Raising a 2-RDM bound without knowing the answer: 6 electrons in 6 orbitals of the molecule NC=C1N[SiH2]1 with its N1–C2 bond stretched to 2.90 Å

The molecule C₂H₆N₂Si (SMILES NC=C1N[SiH2]1, with its heavy atoms numbered from the left), with its N1–C2 bond stretched from 1.41 to 2.90 Å. Bond lengths in Å: C2–C3 1.32; N4–Si 1.74. We keep 6 electrons in 6 atom-centred combinations of RHF/6-31G orbitals, and freeze the other 40. They are 1 = sp(N4→Si), 2 = sp(Si→N4), 3 = p(N1→C2), 4 = sp(C2→N1), 5 = p(C2), 6 = p(C3).

H = Σ h_pq E_pq + ½ Σ (pq|rs)(E_pq E_rs − δ_qr E_ps), where E_pq = a_p†a_q + b_p†b_q, and a and b annihilate up and down electrons. Our bounds are for this finite model, defined by these rounded integrals, with h_pq = h_qp, (pq|rs) = (qp|rs) = (rs|pq) and all others zero. Repulsion integrals under 2 were replaced by their mean field. All energies are in millihartree.
h11 = −1995, h22 = −1292, h33 = −1278, h44 = −1749, h55 = −1711, h66 = −1704, h12 = −328, h13 = 5, h14 = −29, h15 = −11, h16 = 32, h24 = 3, h25 = −10, h26 = 25, h34 = −36, h35 = −1, h36 = −1, h46 = −2, h56 = −135
(11|11) = 832, (11|22) = 377, (11|33) = 110, (11|44) = 188, (11|55) = 204, (11|66) = 324, (22|22) = 429, (22|33) = 108, (22|44) = 158, (22|55) = 163, (22|66) = 253, (33|33) = 629, (33|44) = 243, (33|55) = 201, (33|66) = 157, (44|44) = 601, (44|55) = 522, (44|66) = 311, (55|55) = 593, (55|66) = 332, (66|66) = 626
(12|12) = 16, (15|15) = 2, (16|16) = 4, (34|34) = 6, (45|45) = 37, (46|46) = 3, (56|56) = 6
(11|12) = 18, (11|13) = −2, (11|14) = 3, (11|24) = −3, (11|34) = −4, (11|45) = −2, (11|46) = 3, (11|56) = −18, (22|12) = 26, (22|14) = 3, (22|15) = 2, (22|34) = −2, (22|56) = −6, (33|34) = −13, (44|13) = 2, (44|14) = −3, (44|15) = −2, (44|16) = 2, (44|24) = 4, (44|34) = −16, (44|56) = −7, (55|13) = 3, (55|14) = −3, (55|15) = −2, (55|16) = 2, (55|24) = 3, (55|34) = −18, (55|56) = −5, (66|12) = 4, (66|13) = 3, (66|14) = 3, (66|16) = 2, (66|24) = −2, (66|34) = −11, (66|56) = −10
(15|16) = −2, (45|46) = −2

We want a good lower bound on the energy E of the lowest singlet, and will compare with a trial state only at the end. The variational 2-RDM (two-electron reduced density matrix) lower bound, or bootstrap, is a semidefinite program. Its unknowns are the one- and two-body moments (expectation values), and it minimizes ⟨H⟩ under conditions that the true state meets. The moments that it finds, the minimizer, need not be those of any state. They can be taken real, and averaged over spin rotations. We start with the sum rules ⟨N⟩ = 6, ⟨E_pq N⟩ = 6⟨E_pq⟩ and ⟨S²⟩ = 0, and with ⟨O†O⟩ ≥ 0 for every O that removes two electrons (the P condition), adds two (Q) or moves one (G). At each step we try further conditions, going on to larger ones, up to a limit, if none gains much. We shortlist them by their results, and from that list keep the cheapest that gains at least two thirds as much as the best.

For orbital 1, say, α1 = a1†a1, β1 = b1†b1, α1′ = 1 − α1, n1 = E11, q1 = n1 − 1, S1 is its spin, and s1 projects on single occupation. Numbers are computed in floating point unless they are called proved. Proved bounds are rounded outwards. Unproved energies and gains can be off by 1 in their last digit, as we round them so that they add up. Working uses the printed numbers, an expectation value given without working uses the unrounded moments, and a 0 may be a small number rounded.

Step 1. P, Q and G give −6961.556. We show a few of the moments, rounded, in units of 10⁻⁴.
moment | meaning | minimizer
q2 | excess electrons in sp(Si→N4) | −4230
q1 | excess electrons in sp(N4→Si) | 4146
q3 | excess electrons in p(N1→C2) | 735
q1q2 | excess electrons in sp(N4→Si) times excess electrons in sp(Si→N4) | −5207
q5q6 | excess electrons in p(C2) times excess electrons in p(C3) | −3115
q3q4 | excess electrons in p(N1→C2) times excess electrons in sp(C2→N1) | −1553
S3·S4 | spin correlation of p(N1→C2) and sp(C2→N1) | −6294
S5·S6 | spin correlation of p(C2) and p(C3) | −5090
S1·S2 | spin correlation of sp(N4→Si) and sp(Si→N4) | −3520
E65 | an electron from p(C2) to p(C3) | 9160
E21 | an electron from sp(N4→Si) to sp(Si→N4) | 8885
E43 | an electron from p(N1→C2) to sp(C2→N1) | 6990

Erdahl's T1 condition is ⟨O†O + OO†⟩ ≥ 0 for any sum O of products of three annihilators. The three-body terms cancel. T2 is like T1, but for products of a creator followed by two annihilators. The negative eigenvalues of the whole T1 matrix, over spin orbitals, add up to −2047 in those units, with most weight on products of the orbitals 456 (12%), 356 (12%), 345 (8%) and 123 (7%). Those of T2 add up to −8652, led by 3†46 (3%), 4†35 (3%), 3†56 (3%) and 4†34 (3%).

To find the numbered tests, we scan thousands of simple inequalities at the minimizer, and pick a few that it breaks, favouring short ones with a large estimated gain.

(1) This tests the amplitude for moving two electrons from sp(C2→N1) and p(C2) to p(N1→C2) and p(C3) with the T1 operators u = a3a4b5, v = a3b3a6 and w = a3b4a5, writing (u,v) for ⟨u†v + vu†⟩.
(u,u) = ⟨α3α4β5 + α3′α4′β5′⟩ = ⟨1 − α3 − α4 − β5 + α3α4 + α3β5 + α4β5⟩ = 10000 − 5367 − 4651 − 5211 + 23 + 3069 + 2152 = 15
(v,v) = ⟨α3β3α6 + α3′β3′α6′⟩ = ⟨1 − α3 − β3 − α6 + α3β3 + α3α6 + β3α6⟩ = 10000 − 5367 − 5367 − 4813 + 1149 + 2732 + 2327 = 661
(w,w) = ⟨α3β4α5 + α3′β4′α5′⟩ = ⟨1 − α3 − β4 − α5 + α3β4 + α3α5 + β4α5⟩ = 10000 − 5367 − 4651 − 5211 + 4219 + 2648 + 2152 = 3790
(u,v) = ⟨−a6†b3†b5a4⟩ = 108
(u,w) = ⟨−a4†b5†b4a5⟩ = 413
(v,w) = ⟨a6†b3†b4a5⟩ = 1417
For O = 6u + v − w, (O,O) = 36(15) + 661 + 3790 + 12(108) − 12(413) − 2(1417) = −1503, which is impossible.

(2) This tests the spins and occupations of p(N1→C2), sp(C2→N1) and p(C3) with the T2 operators u = b3†a3a4 and v = b6†a4a6.
(u,u) = ⟨α3β3′α4 + α3′β3α4′⟩ = ⟨β3 − α3β3 + α3α4 − β3α4⟩ = 5367 − 1149 + 23 − 4219 = 22
(v,v) = ⟨α4α6β6′ + α4′α6′β6⟩ = ⟨β6 + α4α6 − α4β6 − α6β6⟩ = 4813 + 2083 − 2506 − 1386 = 3004
(u,v) = ⟨a3†b6†b3a6⟩ = −405
For O = 8u + v, (O,O) = 64(22) + 3004 + 16(−405) = −2068, which is impossible.

T2′ extends T2 by letting each of its two squares add its own single annihilators, on any of the same orbitals, to O. Three sets in braces give the orbitals for each of O's three factors. Doublet or quartet limits O to that spin. We can ask that a few orbitals have a positive reduced density matrix, with only the electron numbers and spins that the other orbitals can complete. Its higher moments are new unknowns, shared with any other condition on those orbitals.
A condition's cost is its number of Lagrange multipliers: one for an equation or inequality, and r(r + 1)/2 for each spin block with r rows, which makes 2034 for P, Q and G. Its least eigenvalue is that of its matrix at the current minimizer, in the moments' units, with a row for each distinct product of operators. Its gain is the rise in the bound when we add it and solve again. A density matrix has a row for each allowed state. Higher moments are chosen to make the least eigenvalue as large as possible, even where kept conditions share them.
To search for good orbitals for a type of condition, we estimate the gains of many choices, solve with up to three of the most promising, and list the best. Other candidates may just take the orbitals of a numbered test. In all we solve with 12 conditions, and list 7.
condition | cost | least eigenvalue | gain
(1) alone | 1 | – | 0.511
T1 on {5}{3,4}{5,6} | 24 | −107 | 1.014
T2 on {5,6}†{4}{3,4} | 24 | −74 | 0.700
T2 on {3,6}†{4}{3,6} | 46 | −32 | 0.286
doublet T1 on {5,6}{3,5,6}{4,5,6} | 105 | −119 | 1.427
density matrix of {3,4,6} | 105 | −6.1 | 1.033
T2′ on {3,4}†{5}{5,6} | 108 | −113 | 1.154
We keep T1 on {5}{3,4}{5,6}, and the bound rises to −6960.542.

Step 2. From here on we mostly pick moments that have changed a lot, or that a test below depends on.
moment | meaning | last minimizer | minimizer
q3q4 | excess electrons in p(N1→C2) times excess electrons in sp(C2→N1) | −1553 | −1573
S3·S6 | spin correlation of p(N1→C2) and p(C3) | 607 | 501
S4·S5 | spin correlation of sp(C2→N1) and p(C2) | 620 | 491
E65 | an electron from p(C2) to p(C3) | 9160 | 9193
E43n4 | an electron from p(N1→C2) to sp(C2→N1), times electrons in sp(C2→N1) | 2652 | 2716

The negative eigenvalues of T1 add up to −1485, led by 456 (7%), 356 (6%), 156 (5%) and 346 (5%).

(3) This tests the amplitude for moving an electron from p(N1→C2) to sp(C2→N1) with the T1 operators u = a3b3a4, v = a3a4b4 and w = a3a5b6.
(u,u) = ⟨α3β3α4 + α3′β3′α4′⟩ = ⟨1 − α3 − β3 − α4 + α3β3 + α3α4 + β3α4⟩ = 7
(v,v) = ⟨α3α4β4 + α3′α4′β4′⟩ = ⟨1 − α3 − α4 − β4 + α3α4 + α3β4 + α4β4⟩ = 7
(w,w) = ⟨α3α5β6 + α3′α5′β6′⟩ = ⟨1 − α3 − α5 − β6 + α3α5 + α3β6 + α5β6⟩ = 3040
(u,v) = ⟨b4†b3 − b4†b3α3 − b4†b3α4⟩ = −19
(u,w) = ⟨−a5†b6†b3a4⟩ = −209
(v,w) = ⟨a5†b6†b4a4⟩ = −45
For O = 16u + 12v + w, (O,O) = 256(7) + 144(7) + 3040 + 384(−19) + 32(−209) + 24(−45) = −9224, which is impossible.

(4) X = q3 + q4, the electrons in p(N1→C2) and sp(C2→N1) less 2, takes integer values, so X² ≥ X.
⟨X⟩ = ⟨q3 + q4⟩ = 724 + (−660) = 64
⟨X²⟩ = ⟨2 − s3 − s4 + 2 q3q4⟩ = 20000 − 8414 − 8412 + 2(−1573) = 28
⟨½X(X − 1)⟩ = ½(28) − ½(64) = −18, which is impossible.

We solve with 12 conditions, and list 9.
condition | cost | least eigenvalue | gain
(3) alone | 1 | – | 0.338
(4) for every choice of orbitals | 15 | – | 0.161
density matrix of {3,4} | 15 | −3.0 | 0.216
T1 on {3}{4,6}{3,4,5} | 51 | −37 | 0.469
doublet T1 on {5,6}{3,5,6}{4,5,6} | 105 | −30 | 0.413
density matrix of {3,4,5} | 105 | −3.2 | 1.019
doublet T1 on {3,4}{3,4,5}{4,5,6} | 136 | −48 | 0.851
T1 on {3,4}{3,4,5}{4,5,6} | 146 | −48 | 0.859
density matrices of {3,4,5} and {3,4,6} | 210 | −3.3 | 1.062
We keep the density matrix of {3,4,5}, and the bound rises to −6959.523.

Step 3.
moment | meaning | last minimizer | minimizer
q3q6 | excess electrons in p(N1→C2) times excess electrons in p(C3) | −274 | −202
S1·S3 | spin correlation of sp(N4→Si) and p(N1→C2) | 22 | 42
S1·S4 | spin correlation of sp(N4→Si) and sp(C2→N1) | −33 | −58
S3·S5 | spin correlation of p(N1→C2) and p(C2) | −530 | −505
E65 | an electron from p(C2) to p(C3) | 9193 | 9210

The negative eigenvalues of T1 add up to −1746, led by 456 (7%), 356 (6%), 346 (6%) and 345 (5%). Those of T2 add up to −7304, led by 3†56 (2%), 4†56 (2%), 5†34 (2%) and 6†56 (2%).

(5) This tests the amplitude for moving an electron from sp(N4→Si) to p(C3) with the T2 operators u = a3†a5a6, v = b3†a5b6, w = a3†a1a5 and x = b4†a5b5.
(u,u) = ⟨α3′α5α6 + α3α5′α6′⟩ = ⟨α3 − α3α5 − α3α6 + α5α6⟩ = 38
(v,v) = ⟨β3′α5β6 + β3α5′β6′⟩ = ⟨β3 − β3α5 − β3β6 + α5β6⟩ = 3054
(w,w) = ⟨α1α3′α5 + α1′α3α5′⟩ = ⟨α3 − α1α3 + α1α5 − α3α5⟩ = 2550
(x,x) = ⟨β4′α5β5 + β4α5′β5′⟩ = ⟨β4 − β4α5 − β4β5 + α5β5⟩ = 1724
(u,v) = ⟨a3†b6†b3a6⟩ = −311
(u,w) = ⟨a6†a1α3 − a6†a1α5⟩ = 158
(u,x) = ⟨a6†b4†b5a3⟩ = 105
(v,w) = ⟨−a3†b6†b3a1⟩ = 21
(v,x) = ⟨−b4†b6†b5b3⟩ = −1743
(w,x) = ⟨−a3†b5†b4a1⟩ = −5
For O = 15u + 2v − w + x, (O,O) = 225(38) + 4(3054) + 2550 + 1724 + 60(−311) − 30(158) + 30(105) − 4(21) + 4(−1743) − 2(−5) = −2256, which is impossible.

Braces limit O to some orbitals.
We solve with 19 conditions, and list 8.
condition | cost | least eigenvalue | gain
(5) alone | 1 | – | 0.040
T2 on {3,4}†{5}{1,5,6} | 65 | −18 | 0.097
T2′ on {3,4}†{2,6}{5,6} | 321 | −24 | 0.182
T1 on {1,4,5}{2,5,6}{2,5,6} | 328 | −40 | 0.290
doublet T1 on {5,6}{1,4,5}{1,2,4,6} | 435 | −41 | 0.391
T1 on {1,5,6}{1,5,6}{2,3,4,5,6} | 685 | −62 | 0.642
T1 on {1,2,4,5,6} | 875 | −49 | 0.514
T2 on {1,2,3,4,6}†{5,6}{2,5,6} | 940 | −52 | 0.286
We keep T1 on {1,5,6}{1,5,6}{2,3,4,5,6}, and the bound rises to −6958.881.

Step 4.
moment | meaning | last minimizer | minimizer
S1·S3 | spin correlation of sp(N4→Si) and p(N1→C2) | 42 | 7
S2·S3 | spin correlation of sp(Si→N4) and p(N1→C2) | −67 | −17
S2·S4 | spin correlation of sp(Si→N4) and sp(C2→N1) | 48 | 15
E21 | an electron from sp(N4→Si) to sp(Si→N4) | 8882 | 8889
E65 | an electron from p(C2) to p(C3) | 9210 | 9218

The negative eigenvalues of T1 add up to −881, led by 126 (6%), 125 (6%), 345 (6%) and 346 (5%). Those of T2 add up to −3582, led by 4†23 (3%), 3†14 (3%), 3†24 (2%) and 5†34 (2%).

We solve with 16 conditions, and list 7.
condition | cost | least eigenvalue | gain
density matrix of {3,4,5,6} | 860 | −0.58 | 0.238
T1 on {3,4,5}{1,3,4,5}{2,3,4,5,6} | 1264 | −38 | 0.271
doublet T1 on {2,3,4,5}{2,3,4,5}{1,2,3,4,6} | 1378 | −38 | 0.243
T2 on {3,4,5,6}†{3,4}{1,2,3,4} | 1386 | −26 | 0.080
T2′ on {1,2,4,5,6}†{3,4}{2,3,4} | 1498 | −37 | 0.094
all of T1 | 2695 | −46 | 0.378
T2′ on {2,3,4,5,6}†{1,3,4}{2,3,4} | 3868 | −33 | 0.199
We keep T1 on {3,4,5}{1,3,4,5}{2,3,4,5,6}, and the bound rises to −6958.610.

Step 5.
moment | meaning | last minimizer | minimizer
S1·S3 | spin correlation of sp(N4→Si) and p(N1→C2) | 7 | 13
S2·S3 | spin correlation of sp(Si→N4) and p(N1→C2) | −17 | −23
S2·S4 | spin correlation of sp(Si→N4) and sp(C2→N1) | 15 | 22
E21 | an electron from sp(N4→Si) to sp(Si→N4) | 8889 | 8892
E65 | an electron from p(C2) to p(C3) | 9218 | 9221

The negative eigenvalues of T1 add up to −134, led by 126 (12%), 345 (8%), 124 (6%) and 125 (5%). Those of T2 add up to −908, led by 5†56 (3%), 6†56 (3%), 2†12 (3%) and 6†34 (2%).

We solve with 9 conditions, and list 7.
condition | cost | least eigenvalue | gain
density matrices of {1,2,3}, {1,2,4}, {1,2,5} and {1,2,6} | 420 | −0.42 | 0.028
density matrix of {2,4,5,6} | 860 | −0.13 | 0.231
density matrices of {2,4,5,6} and {3,4,5,6} | 1720 | −0.53 | 0.280
doublet T1 | 2485 | −11 | 0.104
all of T1 | 2695 | −11 | 0.107
T2 on {1,2,4,5,6}†{1,2}{1,4,5,6} | 3480 | −7.0 | 0.096
quartet T2 | 4095 | −11 | 0.106
We keep the density matrix of {2,4,5,6}, and the bound rises to −6958.379.

We stop here, as the conditions' gains have become small next to their total so far.

How much is still missing? The bound has risen by 3.177, while the sum of T2's negative eigenvalues, in units of 10⁻⁴, has gone from −8652 to −821. But that sum can't see what T2 itself misses, so a small one doesn't mean a small gap. To know, we need an upper bound.
A configuration lists the number of electrons in each orbital. The upper bound comes from a trial state, here the lowest singlet eigenvector, at −6958.085. Its main configurations, with their weights rounded down, are 111111 27.1%, 201111 26.8%, 201120 6.9%, 111120 6.6%, 111102 5.8%, 201102 5.6%. So the gap was 3.471 and is now 0.294, with 92% of it closed.

These five additions cost 2938. Leaving out each addition in turn would lose 0.000, 0.207, 0.046, 0.175 and 0.231. So T1 on {5}{3,4}{5,6} could now be dropped. For comparison, P, Q and G would leave 0.527 with all of T1 at a cost of 2695, or 0.087 with all of T2′ at a cost of 30201.

For the conditions that we kept, the Lagrange multipliers write H as a constant plus terms with nonnegative expectation values (a sum-of-squares certificate, too long to print). Rounding them and the trial state, checking in exact arithmetic and rounding the result outwards proves −6958.380 ≤ E ≤ −6958.084.
Evaluating the certificate in the trial state shows where the remaining gap is, rounded so as to add up: 0.004 in P, 0.009 in Q, 0.091 in G, 0.023 in the density matrix of {3,4,5}, 0.041 in T1 on {1,5,6}{1,5,6}{2,3,4,5,6}, 0.087 in T1 on {3,4,5}{1,3,4,5}{2,3,4,5,6} and 0.039 in the density matrix of {2,4,5,6}. The other condition has under 0.001.